Umbrella motion of stibine

Let x measure the pyramidal distortion at Sb in stibine (SMILES [SbH3]), as mass-weighted distance from planarity along a relaxed path, in units of 1.8 √u Å. In cm⁻¹, on the whole line,

H = −5.2 d²/dx² + V, V = −34880x² + 19180x⁴.

V was fitted to CCSD(T)/def2-TZVPP energies for |x| ≤ 1.1 (rms error 900 cm⁻¹); the rounded numbers define H. Bound the lowest even and odd levels, E₀ and E₁, and their difference δ. All claims are about this model, not about experiment.

Bounds, including derived ones and any figure marked "at most", are rounded outwards (lower ones down, upper ones up). Ratios and the percentage come from the printed numbers.

V has minima of −15857.9 at x = ±0.954, with harmonic quantum 1205. A tangent to V as a function of x² is an oscillator that lies under it:

V ≈ −15859.2 + 1.5152x² + 19180(x² − 0.90932)².

Dropping the last term gives E₀ ≥ −15857, from −15859.2 + √(5.2·1.5152). That falls short of the best upper bound below by 99.9% of the zero-point energy, 599.4. The tangent at x² = 0.90965 gives E₁ ≥ −15845, from −15870.7 + 3√(5.2·14.174).

Bazley and Fox keep part of what was dropped: R² ≥ RPR for any projector P. For that take

V = −37592.8 + 18824x² + 19180(x² − 1.4)².

Its oscillator has states |n⟩ at −37592.8 + 312.865(2n + 1), and R = x² − 1.4 has ⟨n|R|n⟩ = 0.008310(2n + 1) − 1.4 and ⟨n + 2|R|n⟩ = 0.008310√((n + 1)(n + 2)). The rest of V is 19180R². With P on the first N states of a given parity, only finitely many levels move. For N = 1, R|0⟩ = −1.392|0⟩ + 0.01175|2⟩, so the even block is

[−132, −314; −314, −36026],

with lowest eigenvalue at least −36029; the first unmoved even level is −34780. The smaller of the two bounds E₀, and is still below the tangent bound. Upper ends in the table are Ritz values in the same N + 1 states.

The width, and δ, are taken from the bounds on E₀ and E₁ before rounding.

N | E₀ | width of E₀ | δ | time
1 | [−36029, −1038] | 35000 | ≤ 35000 | 10 ms
14 | [−19853, −14587] | 5300 | ≤ 5200 | 30 ms
28 | [−15258.45366, −15258.45365] | 2.0×10⁻⁶ | ≤ 1.6×10⁻⁶ | 50 ms
42 | [−15258.45366, −15258.45365] | 1.5×10⁻¹⁶ | ≤ 1.5×10⁻¹⁶ | 80 ms
56 | [−15258.45366, −15258.45365] | 6.6×10⁻²⁶ | ≤ 6.8×10⁻²⁶ | 100 ms
70 | [−15258.45366, −15258.45365] | 4.0×10⁻³⁵ | [8.84929×10⁻²⁷, 8.84930×10⁻²⁷] | 200 ms

The two brackets separate at N = 70. At N = 14 the lower bound on E₀ is off by at most 4600 and the upper one by at most 680. The last row also gives E₂ in [−14071.460, −14071.459] and E₃ in [−14071.460, −14071.459]. Since E₀ < V(0) = 0, the ground state of stibine dips at planarity; the higher eigenvalues of the last row's matrices show that exactly 32 levels lie below the barrier. The splitting is 2.6529×10⁻¹⁶ to 2.6530×10⁻¹⁶ Hz. The semiclassical estimate 1205·exp(−65.988)/√(eπ) = 9.06×10⁻²⁷, with the barrier integral at the harmonic level, is 1.02 times δ.

With the same V and other masses, and R chosen afresh for each:

change | kinetic coefficient | N | E₀ | δ | lower end/8.84929×10⁻²⁷
D for H throughout | 2.66 | 96 | [−15428.6, −15428.5] | [5.4280×10⁻³⁹, 5.4281×10⁻³⁹] | 6.13×10⁻¹³
T for H throughout | 1.81 | 133 | [−15503.6, −15503.5] | [4.4005×10⁻⁴⁸, 4.4006×10⁻⁴⁸] | 4.97×10⁻²²

Gaps and ratios use the printed bounds unless stated. Intermediate decimals and uncertified values are each rounded from full precision. The final bounds are the row N = 70, and the worked block is the row N = 1.